The Neumann gap of a polyomino of 23 squares

· · · · · A · ·
· · · B C D · ·
· · · E F G H I
· · · J K L · ·
M N O P Q R · ·
· S T U V · · ·
· · · · W · · ·

With ∂ψ/∂n = 0 on the boundary of these 23 unit squares, the continuum −∇² has λ₁ = 0. Bound λ₂. Where does the comparison with a graph lose?

Bounds are rounded outwards (lower ones down, upper ones up). Widths come from the printed bounds.

Let m be the mean of ψ on a square. Over adjacent pairs, Σ(m − m′)² ≤ ∫|∇ψ|², and the variance within the squares is at most ∫|∇ψ|²/π². Adding the variances between and within them gives 1/λ₂ ≤ 1/a + 1/π², where a is the gap of the squares' graph Laplacian.

Dropping BE, DG, EJ, GL, PQ, QR, ST, TU and UV leaves a tree. Join every pair of squares by its path. By Cauchy–Schwarz, 23/a is at most the largest total length of the paths through one link.

link | smaller side | sizes | each side's summed distances to it | total length
JK | JMNOPSTU | 8, 15 | 19, 33 | 8×15 + 15×19 + 8×33 = 669
FK | ABCDEFGHI | 9, 14 | 15, 36 | 9×14 + 14×15 + 9×36 = 660
JP | MNOPSTU | 7, 16 | 12, 48 | 7×16 + 16×12 + 7×48 = 640
OP | MNOST | 5, 18 | 6, 65 | 5×18 + 18×6 + 5×65 = 523
CF | ABCD | 4, 19 | 4, 57 | 4×19 + 19×4 + 4×57 = 380
NO | MNS | 3, 20 | 2, 84 | 3×20 + 20×2 + 3×84 = 352
FG | GHI | 3, 20 | 3, 59 | 3×20 + 20×3 + 3×59 = 297
KQ | QVW | 3, 20 | 3, 54 | 3×20 + 20×3 + 3×54 = 282
GH | HI | 2, 21 | 1, 79 | 2×21 + 21×1 + 2×79 = 221
CD | AD | 2, 21 | 1, 77 | 2×21 + 21×1 + 2×77 = 217
QV | VW | 2, 21 | 1, 74 | 2×21 + 21×1 + 2×74 = 211
KL | LR | 2, 21 | 1, 57 | 2×21 + 21×1 + 2×57 = 177
MN | M | 1, 22 | 0, 105 | 22 + 105 = 127
NS | S | 1, 22 | 0, 105 | 22 + 105 = 127
HI | I | 1, 22 | 0, 100 | 22 + 100 = 122
AD | A | 1, 22 | 0, 98 | 22 + 98 = 120
VW | W | 1, 22 | 0, 95 | 22 + 95 = 117
OT | T | 1, 22 | 0, 88 | 22 + 88 = 110
BC | B | 1, 22 | 0, 79 | 22 + 79 = 101
LR | R | 1, 22 | 0, 78 | 22 + 78 = 100
PU | U | 1, 22 | 0, 75 | 22 + 75 = 97
EF | E | 1, 22 | 0, 64 | 22 + 64 = 86

So a ≥ 23/669 and λ₂ ≥ 0.0342. The full Laplacian has the diagonal (1, 2, 3, 3, 3, 4, 4, 2, 1, 3, 4, 3, 1, 3, 3, 4, 4, 2, 2, 3, 3, 3, 1). With 0.142 taken off it, the pivots are 0.858, 1.86, 2.32, 1.26, 2.15, 2.48, 2.20, 1.40, 0.145, 1.98, 1.73, −1.57, 0.858, 1.69, 2.27, 3.68, 4.32, 2.29, 1.09, 0.826, 0.746, 1.17, 0.0021. Only L's is negative, so a > 0.142 and λ₂ ≥ 0.139. From above, try a bilinear ψ with these corner values:

  ·   ·   ·   ·   · −17 −16   ·   ·
  ·   ·   · −11 −12 −15 −16   ·   ·
  ·   ·   ·  −9 −10 −12 −14 −17 −19
  ·   ·   ·  −4  −5  −8 −11 −17 −19
 24  22  17   7   1  −3  −4   ·   ·
 24  22  18  12   7   2  −2   ·   ·
  ·  20  18  13   9   8   ·   ·   ·
  ·   ·   ·   ·   9   9   ·   ·   ·

Summed from A to W, ∫|∇ψ|² = (10 + 30 + 76 + 52 + 156 + 160 + 112 + 144 + 24 + 532 + 256 + 244 + 24 + 124 + 454 + 364 + 304 + 120 + 64 + 184 + 136 + 166 + 4)/6 = 1870/3, ∫ψ² = (9220 + 3984 + 5440 + 7336 + 1842 + 2836 + 4612 + 7902 + 11676 + 262 + 634 + 1642 + 19056 + 14104 + 6784 + 1822 + 262 + 168 + 13720 + 8464 + 3850 + 1600 + 2758)/36 = 64987/18 and ∫ψ = 0. Without its mean, ψ gives λ₂ ≤ 0.173. On triangles of diameter h, Crouzeix–Raviart elements with Liu's correction, and conforming linear ones, give these lower and upper bounds:

h | edges | lower | upper | width/upper | time
1 | 153 | 0.149 | 0.173 | 14% | 7 ms
1/2 | 582 | 0.1559 | 0.1648 | 5.4% | 20 ms
1/4 | 2268 | 0.1584 | 0.1620 | 2.2% | 30 ms
1/8 | 8952 | 0.1594 | 0.1609 | 0.93% | 0.3 s (also bounding λ₃ to λ₆)

Test each step on an accurate normalized trial state, of energy 0.1601 (uncertified). Its Σ(m − m′)² is 0.142, which is 89% of that energy. Its means carry 98.7% of the norm, and their Rayleigh quotient on the graph is 0.144, against a ≈ 0.142. The largest jumps in m are 0.12 at JP, 0.12 at OP, 0.10 at EJ and 0.096 at NO.